Lower bounds from spin-reflection positivity for a 16-site piece of the square lattice in the attractive Hubbard model

The sites, with one orbital each, lie on a square grid:

 1   2   3   4   5
 6   7   8   9  10
    11      12
    13  14  15
        16

The 20 nearest-neighbour bonds are 1–2–3–4–5, 6–7–8–9–10, 13–14–15, 1–6, 2–7, 3–8, 4–9, 5–10, 7–11, 9–12, 11–13, 12–15 and 14–16. The Hamiltonian is H = −Σ tᵢⱼhᵢⱼ + U Σ nᵢ↑nᵢ↓, where hᵢⱼ = Σσ (c†ᵢσ cⱼσ + h.c.) hops along a bond. The hopping tᵢⱼ is −0.2 on the diagonals 1–7, 2–6, 2–8, 3–7, 3–9, 4–8, 4–10, 5–9, 6–11, 8–11, 8–12, 10–12, 11–14, 12–14, 13–16 and 15–16, and 1 on the other bonds, with U = −3.

E(N) is the lowest energy of this finite lattice model with N electrons. We certify E(4) and its even neighbours.

Bounds are rounded outwards (lower ones down, upper ones up), unless marked ≈. Differences and percentages come from the printed numbers, and errors marked < are rounded up.

Every multiplet of 4 electrons has a state with two of each spin. Its amplitudes form a 120×120 matrix W, indexed by the up and down occupations a and b. H acts as L(W) = TW + WT + D∘W, where T is the one-body operator for two spinless fermions, ∘ multiplies entries and D(a, b) = −3a·b. So D is minus a Gram matrix.

Replacing a Hermitian W by |W| can't raise that term and changes no other, so some lowest state has W₀ ⪰ 0 (Lieb). If W ≻ 0 and L(W) ⪰ eW, then E(4) tr(W₀W) = tr(W₀L(W)) ≥ e tr(W₀W). This matrix form of Barta's bound needs only 120×120 factorizations for 14,400 amplitudes. The one-electron levels are −2.450, −1.952, −1.742, −1.222, −1.197, −1, −0.785, −0.200, −0.131, −0.013, 0.802, 1, 1.074, 2.151, 2.405 and 3.260. W = 1 has L(W) = 2T − 6, so the lowest two give e ≈ 2×(−4.402) − 6 = −14.804. The best determinant found gives −10.37746 and a converged Lanczos vector −10.95008. Errors below are measured from the latter, as shares of the correlation energy between the two, 0.57262.

The matrix exp(−βT) is a number-projected BCS state, and multiplying its entries by exp(−gD), a Gutzwiller factor, keeps it positive. With tr W² = 1 and δ = 10⁻⁷ added to the diagonal, the largest e and the Rayleigh quotient bracket E(4) (a dash is below −100):

β | g = 0 | g = 0.05 | g = 0.1 | g = 0.2 | g = 0.3
0.3 | [−12.4, −9.4] | [−12.6, −9.2] | [−12.8, −8.9] | [−13.2, −8.3] | [−13.5, −7.8]
0.5 | [−24, −10.09] | [−11.82, −10.00] | [−12.1, −9.8] | [−12.5, −9.2] | [−12.9, −8.6]
0.7 | [−71, −10.28] | [−17.6, −10.33] | [−11.60, −10.26] | [−12.0, −9.8] | [−12.5, −9.2]
1.5 | [–, −10.25] | [−33, −10.50] | [−16.9, −10.65] | [−11.78, −10.62] | [−11.69, −10.20]
3 | [–, −10.06] | [−40, −10.33] | [−24, −10.54] | [−15.7, −10.70] | [−13.5, −10.48]
10 | [–, −9.99] | [−66, −10.25] | [−49, −10.46] | [−38, −10.66] | [−33, −10.51]

The best lower bound here, at β = 0.7 and g = 0.1, errs by 113%, and the best upper bound, at β = 3 and g = 0.2, by 44%. The latter state's own lower bound is worse than that of W = 1. Lanczos vectors grown from W = 1 needn't be positive, so δ is tuned for their lower bounds.

steps | least eigenvalue of W | δ | E(4) ≥ | error | E(4) ≤ | error
4 | −0.02 | 0.1 | −12.23 | 224% | −10.191 | 133%
8 | −0.02 | 0.1 | −11.90 | 166% | −10.808 | 25%
12 | −0.003 | 0.03 | −12.39 | 251% | −10.911 | 6.8%
16 | −0.002 | 0.01 | −12.02 | 187% | −10.9452 | 0.85%
24 | 10⁻⁵ | 0.001 | −11.28 | 58% | −10.95006 | 0.0035%
32 | 7×10⁻⁶ | 3×10⁻⁵ | −10.964 | 2.4% | −10.95008 | <0.002%

After 75 Lanczos steps, W's eigenvalues begin 0.868, 0.265, 0.225, 0.144 and 0.141. With δ = 10⁻⁷ it proves −10.95011 ≤ E(4) ≤ −10.95008, in 0.05 s. Other sectors go the same way.

N | size of W | free electrons | E(N) ≥ | E(N) ≤ | E(N) − E(N − 2)
2 | 16 | −4.900 | −5.7045 | −5.7044 | –
4 | 120 | −8.804 | −10.9502 | −10.9500 | [−5.2458, −5.2455]
6 | 560 | −12.288 | −15.8372 | −15.8371 | [−4.8872, −4.8869]

So at N = 4 the next pair costs 0.3583 to 0.3589 more than the last, against 0.420 for free electrons.